Glauber dynamics of the Ising antiferromagnet in a field on the pyrochlore lattice

Every site of the pyrochlore lattice (each site has 6 neighbours) has a spin + or −. A configuration's weight has a factor 3/4 per bond with equal spins and 3 per +. At rate 1 each site is redrawn given the rest. Bound the generator's least nonzero decay rate Δ, for all large periodic systems whose sides are multiples of 6 cells.

All bounds and ranges are rounded outwards (lower limits down, upper ones up). The percentage width comes from the printed bounds.

Dobrushin's bound. A one-site difference between two coupled copies heals at rate 1. It spreads to a neighbour no faster than its influence, the total variation by which it changes that neighbour's law. So Δ ≥ 1 − Σ influence. Throughout, outside neighbours are treated as independent, even if shared or adjacent, which only adds cases. A site's law, as one neighbour (the partner) changes, with one row for each value of its odds:
other neighbours | odds +:− without the partner | P(+) if the partner is +, − | influence (decimals rounded up)
+++++ | 729:1024 | 2187/6283, 243/499 | 0.1389
++++− | 81:64 | 243/499, 27/43 | 0.1410
+++−− | 9:4 | 27/43, 3/4 | 21/172
++−−− | 4:1 | 3/4, 16/19 | 7/76
+−−−− | 64:9 | 16/19, 256/283 | 336/5377
−−−−− | 1024:81 | 256/283, 4096/4339 | 0.0395
With the largest influences rounded up, 1 − (6·0.141) gives Δ ≥ 0.154.

Pairs. Minus the generator is a sum H of projectors hₓ = 1 − (conditional average over site x), which commute unless adjacent, so H² ≥ H + Σ{h,h′} over bonds. Also {h,h′} ≥ −c(h + h′), with c the two sites' maximal correlation given the rest. The largest distinct values:
their odds without each other | joint weights | c²
81:64, 81:64 | [[6561,6912], [6912,4096]] | 0.01986
So the largest c equals the largest influence, and this gains nothing on Dobrushin.

The coefficient of h may depend on the other sites, which h leaves alone. An exact check shows {h,h′} + ah + a′h′ ≥ 0 with these a, listed by the site's odds without its partner, for partner +, −:
729:1024 → 0.125, 0.149; 1024:81 → 0.035, 0.125; 81:64 → 0.12, 0.169; 9:4 → 0.103, 0.172; 64:9 → 0.054, 0.143; 4:1 → 0.078, 0.161
Over its bonds, a site's a add up to 6·0.125 = 0.75 amid ++++++; 0.149 + 5·0.12 = 0.749 amid +++++−; 2·0.169 + 4·0.103 = 0.75 amid ++++−−; 3·0.172 + 3·0.078 = 0.75 amid +++−−−; 2·0.054 + 4·0.161 = 0.752 amid ++−−−−; 0.035 + 5·0.143 = 0.75 amid +−−−−−; 6·0.125 = 0.75 amid −−−−−−. The largest possible sum is 0.752, so Δ ≥ 0.248.

Clusters. A semidefinite program shares the products in H² among the bonds and the connected sets of k sites, so that each set's Σb{h,h′} + Σah is ≥ 0 for every boundary. Then Δ ≥ 1 − Σa, summed over the sets that contain a site.
k | shapes | boundary cases | Δ ≥ (each a constant) | Δ ≥ (each a depends on the neighbours) | unknowns in the latter | seconds
2 | 1 | 21 | 0.154 | 0.252 | 12 | 0.05
3 | 2 | 161 | 0.580 | 0.599 | 57 | 0.6
4 | 3 | 881 | 0.721 | 0.730 | 125 | 15
Without the positive products of non-neighbours, k = 4 gives 0.730.

Upper bound. Δ ≤ ⟨H²⟩/⟨H⟩ for any test function. Take Σεₓuₓ, with u = 1, −1 on +, − and ε having phases in multiples of π/3 whose differences have mean cosine −1/3 (averaging over the pattern's symmetric images gives every such bond that mean). With dₓ = hₓuₓ, the ratio is 1 + 2Σ_bonds Re(ε*ε′)⟨dd′⟩/Σ_sites |ε|²⟨d²⟩. Each average lies between its extremes over all boundary conditions of a surrounding patch:
patch | ⟨d²⟩ | ⟨dd′⟩ | Δ ≤
10 sites (0.02 s) | 0.758 to 0.938 | 0.083 to 0.127 | 0.824
14 sites (0.04 s) | 0.769 to 0.929 | 0.086 to 0.124 | 0.815
20 sites (0.6 s) | 0.788 to 0.907 | 0.089 to 0.119 | 0.804
Per cell, the last is 1 + (−8·0.089)/(4·0.907). So 0.730 ≤ Δ ≤ 0.804, a width of 9.2% of the upper bound.